Be³⁺ beside a point charge of −3 at a separation of 2, lowest π state: a lower bound from the local energy, built term by term

An electron moves around two fixed point charges on the z axis: A, of charge 4, at z = −1, and B, of charge −3, at z = 1. Its distances are a from A and b from B. E is the lowest level with angular momentum 1 about the z axis. In atomic units, without the constant Coulomb energy between A and B,
  H = −∇²/2 + V, with V = 3/b − 4/a.
A large variational calculation gives E ≈ −0.72494 (computed), and the continuum for this symmetry starts at 0. The task is to prove a lower bound without a basis set.

Use the prolate spheroidal coordinates λ = (a + b)/2 and μ = (a − b)/2, and let p = λ² − μ², so that λ ≥ 1, −1 ≤ μ ≤ 1 and V = 7μ/p − λ/p. The lowest state is unique and has no nodes beyond those that its symmetry forces, so it is χ times a function of λ and μ, where χ = x + iy. As ∇²χ = 0, ∇²(χf) = χΔf, where Δf = ∇²f + 2∇χ·∇f/χ. Then
  |∇λ|² = (λ² − 1)/p, |∇μ|² = (1 − μ²)/p, ∇λ·∇μ = 0, Δλ = 4λ/p, Δμ = −4μ/p.

The local energy of φ = χ exp(−S) is
  W = Hφ/φ = V + ΔS/2 − |∇S|²/2.
For any state ψ of this form, integration by parts gives ⟨ψ|H − W|ψ⟩ = ∫|∇ψ − ψ∇φ/φ|²/2 ≥ 0, so E ≥ inf W (Barta's inequality). Here S must be finite inside the region. It may have cusps, but no kink across a surface, which would add a delta function to W. W is concave in the coefficients of S, so optimizing them is a convex problem with one constraint for each configuration, and only a few constraints are active. Adding a multiple of f to S changes W at the rate Δf/2 − ∇S·∇f. It can raise the best bound by at most its coefficient times the sum of these rates, weighted by the active constraints' Lagrange multipliers. Limits are for ε → 0⁺. Where W diverges, the constraint is that its leading coefficient is not negative, and the rates are those of that coefficient. The rates use the printed coefficients. Multipliers and optimized values are only computed. The multipliers add up to 1, apart from those where W diverges, and negligible ones are left out. “Proved” means that W ≥ the bound, with its denominators cleared, was verified rigorously for all configurations by Bernstein subdivision. Proved bounds are rounded down, and the gaps and their percentages come from the bounds and E as printed.

Start with S = αλ + βμ, for which
  W = −α²(λ² − 1)/(2p) − β²(1 − μ²)/(2p) + (2α − 1)λ/p + (7 − 2β)μ/p.
With β = 2.4 and α = 1.66, E ≥ −1.38 is proved, which leaves a gap of 0.66 to the computed E.
At the optimum, the active constraints are:
  (1) λ = 1/ε + 1, μ = 0 (far away, in the midplane): W → −α²/2, multiplier 0.69
  (2) λ = 1, μ = −0.67 (between A and B, 0.33 from A): W = −β²/2 + 20000α/5511 + 13400β/5511 − 56900/5511, multiplier 0.31
Constraint (1) lies on λ = 1/ε + 1, where
  W → −α²/2.

Each new term comes from a scan of simple ones, with constants sized from the variational wave function. Every candidate in turn is added, with all the coefficients roughly optimized, and one is picked by how much of the gap it closes, with a penalty for a long Δf. The other candidates shown are sampled afterwards, favouring those that gain, but leaving out any that beat it or nearly tie. Pairs of the candidates shown are tried too, though some may be skipped. A pair is kept only if it looks clearly better than those tried that include the term picked and have no tiny coefficient. The search also tries dropping a term that it added earlier, or changing any constant in it. These tries are reported only when they are adopted.

Round 1. About 45 candidates are tried for a term γf, including these:
  f = μ⁵, Δf = 20(μ³ − 2μ⁵)/p.
  f = λμ, Δf = 0.
  f = ln(1 + λ − μ), Δf = (4(λ + μ)/(1 + λ − μ) + (μ² − λ²)/(1 + λ − μ)²)/p.
  f = ln(2 + λ), Δf = (4λ/(2 + λ) − (λ² − 1)/(2 + λ)²)/p.
  f = ln(2 + λ + μ), Δf = (4(λ − μ)/(2 + λ + μ) + (μ² − λ²)/(2 + λ + μ)²)/p.
  f = ln(2 + λ² − μ²), Δf = (4(λ² − μ² − λ⁴ + μ⁴)/(2 + λ² − μ²)² − 2(2 − 5λ² − 5μ²)/(2 + λ² − μ²))/p.
With all the coefficients optimized again:
  f | rates at (1), (2) | weighted sum | best γ | bound
  μ⁵ | 0, −3.0 | −0.93 | −0.020 | −1.35
  λμ | 0, −2.4 | −0.74 | no gain (meaning under about 1% of what is left to gain)
  ln(1 + λ − μ) | 0, 1.3 | 0.40 | 2.1 | −0.83
  ln(2 + λ) | 0, 1.2 | 0.37 | 2.3 | −0.77
  ln(2 + λ + μ) | 0, 1.5 | 0.47 | 1.7 | −0.85
  ln(2 + λ² − μ²) | 0, 2.3 | 0.71 | 0.62 | −0.99
Keep ln(2 + λ), so that S = αλ + βμ + γ ln(2 + λ).
With γ = 2.3, β = 2.3 and α = 1.06, E ≥ −0.776 is proved, which leaves a gap of 0.051.
At the optimum, the active constraints are:
  (1) λ = 2.06, μ = −0.65 (1.4 from A): multiplier 0.92
  (2) λ = 1, μ = −0.66 (between A and B, 0.34 from A): multiplier 0.08
Constraint (2) lies on λ = 1, where
  W = −β²/2 + (6α + 2γ − 3)/(3(1 − μ²)) + (7 − 2β)μ/(1 − μ²).

Round 2. About 40 candidates are tried for a term δf, including these:
  f = ln(2 + μ), Δf = ((μ² − 1)/(2 + μ)² − 4μ/(2 + μ))/p.
  f = μ⁴, Δf = 4(3μ² − 7μ⁴)/p.
  f = λ/(0.5 + λ), Δf = (4λ/(0.5 + λ) + 2(1 − 3λ²)/(0.5 + λ)² + 2(λ³ − λ)/(0.5 + λ)³)/p.
  f = 1/(3 − μ), Δf = (2(1 − μ²)/(3 − μ)³ − 4μ/(3 − μ)²)/p.
With all the coefficients optimized again:
  f | rates at (1), (2) | weighted sum | best δ | bound
  ln(2 + μ) | −0.047, −0.25 | −0.063 | −0.46 | −0.750
  μ⁴ | 0.39, 2.6 | 0.57 | 0.037 | −0.755
  λ/(0.5 + λ) | −0.048, 0.79 | 0.019 | 0.42 | −0.768
  1/(3 − μ) | 0.0026, 0.023 | 0.0042 | 9.7 | −0.731
Keep 1/(3 − μ), so that S = αλ + βμ + γ ln(2 + λ) + δ/(3 − μ).
With δ = 9.74, γ = 2.25, β = 1.617 and α = 1.026, E ≥ −0.7315 is proved, which leaves a gap of 0.0066.
At the optimum, the active constraints are:
  (1) λ = 2.09, μ = −0.74 (1.4 from A): multiplier 0.69
  (2) λ = 2.09, μ = −0.09 (2.0 from A): multiplier 0.25
  (3) λ = 1, μ = −0.74 (between A and B, 0.26 from A): multiplier 0.06

Round 3. Try other constants in the term ln(2 + λ), written as ln(k + λ):
  k = 0.3: −0.7452
  k = 1: −0.7260
  k = 5: −0.7397
  k = 10: −0.7445
Keep k = 1, so that S = αλ + βμ + γ ln(1 + λ) + δ/(3 − μ).
With δ = 9.76, γ = 1.15, β = 1.6142 and α = 1.205, E ≥ −0.72602 is proved, which leaves a gap of 0.0011.
At the optimum, the active constraints are:
  (1) λ = 1.69, μ = −0.74 (0.95 from A): multiplier 0.72
  (2) λ = 1.7, μ = −0.1 (1.6 from A): multiplier 0.17
  (3) λ = 1/ε + 1, μ = 0 (far away, in the midplane): W → −α²/2, multiplier 0.11

Round 4. About 35 candidates are tried for a term ηf, including these:
  f = 1/(2 + μ), Δf = (4μ/(2 + μ)² + 2(1 − μ²)/(2 + μ)³)/p.
  f = μ⁴/λ², Δf = 6(2μ²/λ² − μ⁴/λ⁴ − 5μ⁴/λ²)/p.
  f = ln(1 + μ²), Δf = (2(1 − 5μ²)/(1 + μ²) + 4(μ⁴ − μ²)/(1 + μ²)²)/p.
  f = λ/(0.5 + λ).
  f = μ³, Δf = 6(μ − 3μ³)/p.
  f = μ⁵.
  f = ln(2 + μ).
With all the coefficients optimized again:
  f | rates at (1), (2), (3) | weighted sum | best η | bound
  1/(2 + μ) | −0.020, 0.28, 0 | 0.033 | 0.0056 | −0.72584
  μ⁴/λ² | 0.19, 0.0083, 0 | 0.14 | 0.00083 | −0.72586
  ln(1 + μ²) | −0.143, 0.499, 0 | −0.018 | −0.0056 | −0.72588
  λ/(0.5 + λ) | −0.022, −0.019, 0 | −0.019 | −0.031 | −0.72539
  μ³ | −0.13, −0.13, 0 | −0.12 | −0.0014 | −0.72588
  μ⁵ | −0.51, −0.0039, 0 | −0.37 | −0.00046 | −0.72582
  ln(2 + μ) | 0.088, −0.49, 0 | −0.020 | −0.012 | −0.72585
Keep λ/(0.5 + λ), so that S = αλ + βμ + γ ln(1 + λ) + δ/(3 − μ) + ηλ/(0.5 + λ).
With η = −0.03, δ = 9.76, γ = 1.1592, β = 1.6141 and α = 1.2045, E ≥ −0.72542 is proved, which leaves a gap of 0.00048.
At the optimum, the active constraints are:
  (1) λ = 1.9, μ = −0.74 (1.2 from A): multiplier 0.7
  (2) λ = 1.9, μ = −0.1 (1.8 from A): multiplier 0.21
  (3) λ = 1/ε + 1, μ = 0 (far away, in the midplane): W → −α²/2, multiplier 0.05
  (4) λ = 1, μ = −0.74 (between A and B, 0.26 from A): multiplier 0.04

Round 5. About 35 candidates are tried for a term ζf, including these:
  f = μ⁴/λ².
  f = ln(10 + λ − μ), Δf = (4(λ + μ)/(10 + λ − μ) + (μ² − λ²)/(10 + λ − μ)²)/p.
  f = μ⁴.
  f = μ/(0.5 + λ), Δf = (−4μ/(0.5 + λ) − 4λμ/(0.5 + λ)² + 2μ(λ² − 1)/(0.5 + λ)³)/p.
  f = 1/(2 + μ).
  f = μ⁵.
With all the coefficients optimized again:
  f | rates at (1), (2), (3), (4) | weighted sum | best ζ | bound
  μ⁴/λ² | 0.14, 0.0053, 0, −0.92 | 0.062 | 0.00014 | −0.72539
  ln(10 + λ − μ) | −0.024, 0.043, 0, 0.29 | 0.0038 | 0.029 | −0.72534
  μ⁴ | 0.26, 0.019, 0, 1.7 | 0.25 | 0.00078 | −0.72526
  μ/(0.5 + λ) | −0.0025, −0.29, 0, 2.1 | 0.021 | no gain
  1/(2 + μ) | −0.015, 0.23, 0, −0.10 | 0.034 | 0.0055 | −0.72526
  μ⁵ | −0.39, −0.0031, 0, −2.6 | −0.38 | −0.00046 | −0.72524
Keep μ⁵, so that S = αλ + βμ + γ ln(1 + λ) + δ/(3 − μ) + ηλ/(0.5 + λ) + ζμ⁵.
With ζ = −0.00046, η = −0.03, δ = 9.717, γ = 1.1591, β = 1.61774 and α = 1.20437, E ≥ −0.72526 is proved, which leaves a gap of 0.00032.

In all, S = 1.20437λ + 1.61774μ + 1.1591 ln(1 + λ) + 9.717/(3 − μ) − 0.03λ/(0.5 + λ) − 0.00046μ⁵
gives E ≥ −0.72526. The gap is 0.049% of the first one, and 0.044% of the binding energy. Optimized, all the terms give −0.72524, and leaving out one that was added earlier would give:
  without ln(1 + λ): −0.799
  without 1/(3 − μ): −0.754
  without λ/(0.5 + λ): −0.72582